Completing the square for LiH₄⁶⁺ as a bow tie

Nucleus 1 (charge 3) is at (0,0,0); nuclei 2,3 (charge 1) are at height z = 0.8, 0.5 from the z axis, at azimuths 0° and 180°; nuclei 4,5 (charge 1) are at height z = −0.8, 0.5 from the z axis, at azimuths 0° and 180°. They are held fixed. An electron in ℝ³, at distances r₁, …, r₅ from them, has H = −½Δ − 3/r₁ − 1/r₂ − 1/r₃ − 1/r₄ − 1/r₅ in atomic units. We bound its ground energy E from below by an inequality that holds point by point.

Bounds are rounded outwards (lower ones down, upper ones up), and the proved floor on W also leaves a small margin. Gaps, and the percentages of them closed, come from the printed numbers.

For any real vector field F, ‖∇ψ + Fψ‖² ≥ 0 shows that E is at least the infimum of W = V + ½div F − ½|F|², V being H's potential. With unit vectors uᵢ pointing away from the nuclei, div uᵢ = 2/rᵢ. So F = 3u₁ + u₂ + u₃ + u₄ + u₅ cancels V exactly, but reaches |F| = 7 far away and proves only E ≥ −24.5.

The point group D₂h makes the sites within {2–5} equivalent. The distances are
site | to 1 | to 2 | to 3 | to 4 | to 5
1 | 0 | 0.943 | 0.943 | 0.943 | 0.943
2 | 0.943 | 0 | 1 | 1.6 | 1.89

Keep those cusps but let F = Σ fᵢuᵢ weaken with tᵢ = rᵢ/(rᵢ + 1). Then V + ½div F = Σ [(fᵢ − Zᵢ)/rᵢ + ½uᵢ·∇fᵢ], Zᵢ being the charges. Tuning the coefficients, and then searching among round ones nearby, gives
f₁ = 3 − 1.5t₁ + 4t₁² + 5.5t₁(t₂+t₃+t₄+t₅),
f₂ = 1 − 3t₂ − 6t₂² + 3t₂t₁ − 0.5t₂t₃ − 0.5t₂t₄,
and the others by symmetry. Far away every t is 1, so Σ fᵢ = 27.5 + 4×(−6) = 3.5 and W = −6.125. At some nearer points, in floating point, with W from the two rounded columns before it:
point | all tᵢ | all fᵢ | V + ½div F | ½F² | W
midway 1–2 | 0.32 0.32 0.46 0.55 0.59 | 6.31 −0.43 −1.41 −2.19 −2.55 | −5.283 | 3.157 | −8.440
midway 2–3 | 0.44 0.33 0.33 0.63 0.63 | 7.82 −0.38 −0.38 −2.70 −2.70 | −5.188 | 3.549 | −8.737
midway 2–4 | 0.33 0.44 0.56 0.44 0.56 | 6.63 −1.30 −2.30 −1.30 −2.30 | −4.269 | 4.636 | −8.905
1 beyond 2, seen from the centroid | 0.66 0.50 0.64 0.71 0.74 | 13.17 −1.35 −2.47 −3.24 −3.57 | −2.479 | 4.649 | −7.128
At a nucleus W stays finite, but can depend on the direction of approach: −8.83 at 1 and −7.12 ± 1.05 at 2. The lowest value that a search finds is −8.969, at the distances 0.56, 0.71, 0.71, 1.4, 1.4 from the nuclei. Points prove nothing between them, so interval arithmetic covers space, up to symmetry, with about 300000 boxes, and proves W ≥ −8.98 in all of them and beyond. Hence E ≥ −8.98.

W is concave in the coefficients, so tuning them is a convex problem. The proved floors below come from unrounded coefficients, tuned with a penalty on their size and a margin far away to spare boxes; the last column is the optimum without those, on sample points and uncertified. If ten million boxes give no proof, the penalty is raised, and the table counts only the last try. Gaps are measured from the top of −8.730 ≤ E ≤ −8.718, which 18 Sturmian shells give in 1.5 s.
terms in fᵢ | coefficients | E ≥ | gap/(−E) | boxes | time | optimum
tᵢ | 2 | −11.2 | 28% | 2000 | 0.2 s | −11.2
up to tᵢ² | 4 | −10.1 | 16% | 5000 | 0.3 s | −10.00
up to tᵢ⁴ | 8 | −9.28 | 6.4% | 200000 | 0.5 s | −9.07
up to tᵢ², tᵢtⱼ | 9 | −8.86 | 1.6% | 1000000 | 4.9 s | −8.85
up to tᵢ³, tᵢtⱼ | 11 | −8.821 | 1.2% | 2000000 | 7.4 s | −8.814
up to tᵢ⁴, tᵢtⱼ, tᵢ²tⱼ, tᵢtⱼ² | 23 | −8.749 | 0.36% | 5000000 | 17 s | −8.734

From the optimum −10.00, two more powers of tᵢ close 73% of the gap, and the products tᵢtⱼ instead close 90%. Leaving out one product and its symmetric partners lowers the optimum −8.85 to −9.06 for t₁t₂ (0.943 apart), −8.93 for t₂t₃ (1 apart) and −8.93 for t₂t₄ (1.6 apart), but widens the fourth row's optimal gap by under a fifth for t₂t₅ (1.89 apart).